Ising model on the hexagonal diamond lattice, with J₁, J₁′, J₂ and J₃

The infinite hexagonal diamond lattice has sites (1,0,−1), (0,0,0), (0,0,3), (1,0,4), repeated with periods (1,1,0), (−1,2,0) and (0,0,8), with metric R² = 8x² + 8xy + 8y² + z². Each site has a spin σ = ±1, and H = Σ J σᵢσⱼ, counting each pair once, with couplings labelled by symmetry class.

class | R² | example | pairs per site
1 | 9 | (1,0,−1) to (0,0,0), Δz = ±1 | 3/2
1′ | 9 | (0,0,0) to (0,0,3), Δz = ±3 | 1/2
2 | 24 | (0,0,0) to (1,1,0), Δz = 0 | 3
3 | 25 | (0,0,−5) to (0,0,0) | 1/2

Bound the ground-state energy per site, E₀, for (J₁, J₁′, J₂, J₃) = (8, 7, 2, −4), (−12, 4, 3, −5), (−10, −2, 3, 3) and (2, −1, 1, 1).

With spatial averages C = ⟨σᵢσⱼ⟩, the energy per site is E = (3/2)J₁C₁ + (1/2)J₁′C₁′ + 3J₂C₂ + (1/2)J₃C₃. An inequality that holds in every state of a small cluster can be averaged over all the cluster's symmetry images. That makes it a linear constraint on these moments in any configuration, periodic or not. Below, a, b, c, … are the values on a cluster's sites, in order, and brackets give the classes of their pairs. Each step adds a constraint that the last optimum violates, and minimizes E again. The steps were picked from a wider search, with the final certificate known.

For (8, 7, 2, −4), E = 12C₁ + (7/2)C₁′ + 6C₂ − 2C₃. Term by term, E ≥ −47/2 at the moments (C₁, C₁′, C₂, C₃) = (−1, −1, −1, 1).
On the triangle a (1,0,−1), b (0,0,0), c (1,1,0) [ab, ac in class 1; bc in 2], ⟨(a+b+c)²⟩ = 3 + 4C₁ + 2C₂ ≥ 1, as the sum is odd, so L₁ = 1 + 2C₁ + C₂ ≥ 0. It was −2 at the last optimum; now linear programming gives E ≥ −23/2 at (−1, −1, 1, 1).
On the 4-site cluster a (1,0,4), b (1,0,−1), c (0,0,0), d (0,0,3) [bc, da in 1; cd in 1′; ab in 3], one of a = b, b ≠ c, c ≠ d, d ≠ a must fail. Their failure rates obey (1 − C₃)/2 + 2(1 + C₁)/2 + (1 + C₁′)/2 ≥ 1, or L₂ = 2 + 2C₁ + C₁′ − C₃ ≥ 0. It was −2, but (0, −1, −1, 1) still reaches −23/2.
On (2,−1,0), (0,0,0), (1,1,0) [all pairs in class 2], (a+b+c)² ≥ 1 gives L₃ = 1 + 3C₂ ≥ 0. It was −2; now E ≥ −61/6 at (−1/3, −1, −1/3, 1/3).
On (1,0,−1), (0,0,0), (0,0,3) [ab in 1; bc in 1′; ac in a further class 2′, with R² = 24], (a+b+c)² ≥ 1 gives 1 + C₁ + C₁′ + C₂′ ≥ 0. On a (1,0,−1), b (2,−1,0), c (0,0,0), d (1,1,0), e (1,0,4) [ab, ac, ad in 1; bc, bd, cd in 2; be, ce, de in 2′; ae in 3], ⟨(a+b+c+d−e)²⟩ = 5 + 6C₁ + 6C₂ − 2C₃ − 6C₂′ ≥ 1, so 2 + 3C₁ + 3C₂ − C₃ − 3C₂′ ≥ 0. Adding these two with weights 3 and 1 cancels C₂′ and leaves L₄ = 5 + 6C₁ + 3C₁′ + 3C₂ − C₃ ≥ 0. It was −4/3; now E ≥ −55/6 at (−1/3, −1/3, −1/3, 1).
On (1,0,−1), (0,0,0), (1,0,4) [ab in 1; bc in 2′; ac in 3], (a+b−c)² ≥ 1 gives 1 + C₁ − C₃ − C₂′ ≥ 0. On the centred tetrahedron a (1,0,−4), b (1,0,−1), c (2,−1,0), d (0,0,0), e (1,1,0) [bc, bd, be in 1; ab in 1′; cd, ce, de in 2; ac, ad, ae in 2′], ⟨(a+b+c+d+e)²⟩ = 5 + 6C₁ + 2C₁′ + 6C₂ + 6C₂′ ≥ 1, so 2 + 3C₁ + C₁′ + 3C₂ + 3C₂′ ≥ 0. Adding these two with weights 3 and 1 cancels C₂′ and leaves L₅ = 5 + 6C₁ + C₁′ + 3C₂ − 3C₃ ≥ 0. It was −4/3; now E ≥ −35/4 at (−1/2, −1/2, 0, 1/2).
The certificate is E + 35/4 = (15/8)L₁ + (17/16)L₄ + (5/16)L₅, in which no term is negative. From above, a search of periodic cells suggests σ = −1 only at (0,−1,−4), (1,0,−4), (3,−1,−1), (4,0,−1), (2,1,−1), (3,2,−1), (0,0,0), (1,1,0), (−1,2,0), (0,3,0), (2,−1,3), (0,0,3), (4,1,3), (2,2,3), (2,1,4), (0,2,4), with periods (3,0,8), (−3,0,8), (−2,4,8) (32-site cell). Per cell 36 of 48, 12 of 16, 48 of 96 and 4 of 16 pairs are antiparallel, which matches the optimum, so E₀ = −35/4.
Relative to the ordering energy (a uniformly random configuration’s energy minus this one’s), 35/4, the gap went 169%, 31%, 31%, 16%, 4.8%, 0, and dropping one constraint reopens it to 29% (L₁), 16% (L₄) or 4.8% (L₅). For general couplings the multipliers are (9J₁ − 3J₁′ − 12J₂ + 3J₃)/8 on L₁, (3J₁ − 12J₂)/4 on L₂, (3J₁′ + 12J₂ + J₃ − 3J₁)/16 on L₄ and (12J₂ − 3J₁ − J₁′ − 3J₃)/16 on L₅. Varying J₃ alone, the proof holds for −9 ≤ J₃ ≤ −7/3. Below −9 the structure is beaten by σ = −1 only where 8x + 8y + z ≡ 0, 4, 11, 15 mod 16 (8-site cell), with moments (0, −1, −1/3, 1). Above −7/3 it is beaten by σ = −1 only where z ≡ 1 mod 2 (4-site cell), with moments (−1, −1, 1, −1).

For (−12, 4, 3, −5), E = −18C₁ + 2C₁′ + 9C₂ − (5/2)C₃. With L₁ to L₅, E ≥ −51/2 at (1, −1, −1/3, 1).
On the sites of L₁, (b+c−a)² ≥ 1 gives L₆ = 1 − 2C₁ + C₂ ≥ 0. It was −4/3; now E ≥ −27/2 at (1, −1, 1, 1).
On a (0,0,0), b (1,0,−1), c (1,0,4), d (0,0,3) [ab, cd in 1; da in 1′; bc in 3], one of a = b, b = c, c = d, d ≠ a must fail. Their failure rates obey 2(1 − C₁)/2 + (1 − C₃)/2 + (1 + C₁′)/2 ≥ 1, or L₇ = 2 − 2C₁ + C₁′ − C₃ ≥ 0. It was −2; now E ≥ −73/6 at (1/3, −1/3, −1/3, 1).
On (1,0,−1), (0,0,0), (1,0,4) [ab in 1; bc in 2′; ac in 3], (b+c−a)² ≥ 1 gives 1 − C₁ − C₃ + C₂′ ≥ 0. On the centred tetrahedron a (1,0,−4), b (1,0,−1), c (2,−1,0), d (0,0,0), e (1,1,0) [bc, bd, be in 1; ab in 1′; cd, ce, de in 2; ac, ad, ae in 2′], ⟨(c+d+e−a−b)²⟩ = 5 − 6C₁ + 2C₁′ + 6C₂ − 6C₂′ ≥ 1, so 2 − 3C₁ + C₁′ + 3C₂ − 3C₂′ ≥ 0. Adding these two with weights 3 and 1 cancels C₂′ and leaves L₈ = 5 − 6C₁ + C₁′ + 3C₂ − 3C₃ ≥ 0. It was −4/3; now E ≥ −71/6 at (1/3, −1, −1/3, 1/3).
On (1,0,−1), (0,0,0), (0,0,3) [ab in 1; bc in 1′; ac in 2′], (b+c−a)² ≥ 1 gives 1 − C₁ + C₁′ − C₂′ ≥ 0. On a (1,0,−1), b (2,−1,0), c (0,0,0), d (1,1,0), e (1,0,4) [ab, ac, ad in 1; bc, bd, cd in 2; be, ce, de in 2′; ae in 3], ⟨(b+c+d+e−a)²⟩ = 5 − 6C₁ + 6C₂ − 2C₃ + 6C₂′ ≥ 1, so 2 − 3C₁ + 3C₂ − C₃ + 3C₂′ ≥ 0. Adding these two with weights 3 and 1 cancels C₂′ and leaves L₉ = 5 − 6C₁ + 3C₁′ + 3C₂ − C₃ ≥ 0. It was −4/3; now E ≥ −45/4 at (1/2, −1/2, 0, 1/2).
The certificate is E + 45/4 = (45/8)L₆ + (11/16)L₈ + (7/16)L₉. Take σ = −1 only at (0,2,−4), (0,−1,−1), (1,0,−1), (−1,1,−1), (0,2,−1), (0,0,0), (1,1,0), (−1,2,0), (0,3,0), (2,−1,3), (0,0,3), (4,1,3), (2,2,3), (0,−1,4), (1,0,4), (−1,1,4), with periods (3,0,8), (−3,0,8), (−2,4,8) (32-site cell). Per cell 12 of 48, 12 of 16, 48 of 96 and 4 of 16 pairs are antiparallel, which matches the optimum, so E₀ = −45/4.
Relative to the ordering energy, 45/4, the gap went 127%, 20%, 8.1%, 5.2%, 0, and dropping one constraint reopens it to 67% (L₆), 8.1% (L₈) or 5.2% (L₉). For general couplings the multipliers are (3J₃ − 9J₁ − 3J₁′ − 12J₂)/8 on L₆, (−3J₁ − 12J₂)/4 on L₇, (3J₁ − J₁′ + 12J₂ − 3J₃)/16 on L₈ and (3J₁ + 3J₁′ + 12J₂ + J₃)/16 on L₉. Varying J₃ alone, the proof holds for −12 ≤ J₃ ≤ −4/3. Below −12 the structure is beaten by σ = +1 everywhere, with moments (1, 1, 1, 1). Above −4/3 it is beaten by σ = −1 only where x + y + z ≡ 0 mod 2 (8-site cell), with moments (1/3, −1, −1/3, −1).

For (−10, −2, 3, 3), E = −15C₁ − C₁′ + 9C₂ + (3/2)C₃. With L₁ to L₉, E ≥ −21/2 at (1/3, 1, −1/3, −1).
On a (1,0,4), b (0,0,3), c (0,0,0), d (1,0,−1) [ab, cd in 1; bc in 1′; da in 3], one of a = b, b = c, c = d, d ≠ a must fail. Their failure rates obey 2(1 − C₁)/2 + (1 − C₁′)/2 + (1 + C₃)/2 ≥ 1, or L₁₀ = 2 − 2C₁ − C₁′ + C₃ ≥ 0. It was −2/3; now E ≥ −59/6 at (1/3, 1/3, −1/3, −1).
On (1,0,−1), (0,0,0), (1,0,4) [ab in 1; bc in 2′; ac in 3], (a−b+c)² ≥ 1 gives 1 − C₁ + C₃ − C₂′ ≥ 0. On the centred tetrahedron a (1,0,−4), b (1,0,−1), c (2,−1,0), d (0,0,0), e (1,1,0) [bc, bd, be in 1; ab in 1′; cd, ce, de in 2; ac, ad, ae in 2′], ⟨(a−b+c+d+e)²⟩ = 5 − 6C₁ − 2C₁′ + 6C₂ + 6C₂′ ≥ 1, so 2 − 3C₁ − C₁′ + 3C₂ + 3C₂′ ≥ 0. Adding these two with weights 3 and 1 cancels C₂′ and leaves L₁₁ = 5 − 6C₁ − C₁′ + 3C₂ + 3C₃ ≥ 0. It was −4/3; now E ≥ −19/2 at (1/3, 1, −1/3, −1/3).
On the centred tetrahedron a (1,0,−4), b (1,0,−1), c (2,−1,0), d (0,0,0), e (1,1,0) [bc, bd, be in 1; ab in 1′; cd, ce, de in 2; ac, ad, ae in 2′], ⟨(a−b+c+d+e)²⟩ = 5 − 6C₁ − 2C₁′ + 6C₂ + 6C₂′ ≥ 1, so 2 − 3C₁ − C₁′ + 3C₂ + 3C₂′ ≥ 0. On a (1,0,−1), b (2,−1,0), c (0,0,0), d (1,1,0), e (1,0,4) [ab, ac, ad in 1; bc, bd, cd in 2; be, ce, de in 2′; ae in 3], ⟨(b+c+d−a−e)²⟩ = 5 − 6C₁ + 6C₂ + 2C₃ − 6C₂′ ≥ 1, so 2 − 3C₁ + 3C₂ + C₃ − 3C₂′ ≥ 0. Adding these two cancels C₂′ and leaves L₁₂ = 4 − 6C₁ − C₁′ + 6C₂ + C₃ ≥ 0. It was −4/3; now E ≥ −35/4 at (1/2, 1/2, 0, −1/2).
The certificate is E + 35/4 = (39/8)L₆ + (3/16)L₁₀ + (1/4)L₁₁ + (9/16)L₁₂. Take σ = −1 only at (0,2,−4), (3,−1,−1), (1,0,−1), (−1,1,−1), (0,2,−1), (2,−1,0), (0,0,0), (1,1,0), (−1,2,0), (2,−1,3), (0,0,3), (1,1,3), (2,2,3), (0,−1,4), (1,0,4), (2,1,4), with periods (3,0,8), (−3,0,8), (−2,4,8) (32-site cell). Per cell 12 of 48, 4 of 16, 48 of 96 and 12 of 16 pairs are antiparallel, which matches the optimum, so E₀ = −35/4.
Relative to the ordering energy, 35/4, the gap went 20%, 12%, 8.6%, 0, and dropping one constraint reopens it to 37% (L₆), 0.95% (L₁₀), 2.9% (L₁₁) or 8.6% (L₁₂). As C₁′ = 1/2 + (3/4)L₆ − (9/8)L₁₀ + (1/2)L₁₁ − (3/8)L₁₂, any configuration within ε of E₀ has 1/2 − 6ε ≤ C₁′ ≤ 1/2 + 2ε.

For (2, −1, 1, 1), E = 3C₁ − (1/2)C₁′ + 3C₂ + (1/2)C₃. With L₁ to L₁₂, E ≥ −3 at (−1/3, 1, −1/3, −1).
On a (0,0,0), b (0,0,3), c (1,0,4), d (1,0,−1) [bc, da in 1; ab in 1′; cd in 3], one of a = b, b ≠ c, c ≠ d, d ≠ a must fail. Their failure rates obey (1 − C₁′)/2 + 2(1 + C₁)/2 + (1 + C₃)/2 ≥ 1, or L₁₃ = 2 + 2C₁ − C₁′ + C₃ ≥ 0. It was −2/3; now E ≥ −8/3 at (−1/3, 1, −1/3, −1/3).
On the centred tetrahedron a (1,0,−4), b (1,0,−1), c (2,−1,0), d (0,0,0), e (1,1,0) [bc, bd, be in 1; ab in 1′; cd, ce, de in 2; ac, ad, ae in 2′], ⟨(b+c+d+e−a)²⟩ = 5 + 6C₁ − 2C₁′ + 6C₂ − 6C₂′ ≥ 1, so 2 + 3C₁ − C₁′ + 3C₂ − 3C₂′ ≥ 0. On a (1,0,−1), b (2,−1,0), c (0,0,0), d (1,1,0), e (1,0,4) [ab, ac, ad in 1; bc, bd, cd in 2; be, ce, de in 2′; ae in 3], ⟨(a+b+c+d+e)²⟩ = 5 + 6C₁ + 6C₂ + 2C₃ + 6C₂′ ≥ 1, so 2 + 3C₁ + 3C₂ + C₃ + 3C₂′ ≥ 0. Adding these two cancels C₂′ and leaves L₁₄ = 4 + 6C₁ − C₁′ + 6C₂ + C₃ ≥ 0. It was −4/3; now E ≥ −2 at (−1/2, 1, 0, 0).
The certificate is E + 2 = (1/2)L₁₄. Take σ = −1 only where x + y ≡ 0 mod 2 (8-site cell). Per cell 8 of 12, 0 of 4, 16 of 24 and 0 of 4 pairs are antiparallel, and the moments are (−1/3, 1, −1/3, 1), so E₀ = −2.
Relative to the ordering energy, 2, the gap went 50%, 33%, 0, and dropping one constraint reopens it to 33% (L₁₄). The simpler choice of σ = −1 only where z ≡ 1 mod 2 (4-site cell) has moments (−1, −1, 1, −1), so the certificate's nonzero term is L₁₄ = 4, and it lies (1/2)·4 = 2 above the lower bound.

The searches whose results were kept took 0.3 s, with candidate clusters and inequalities already listed.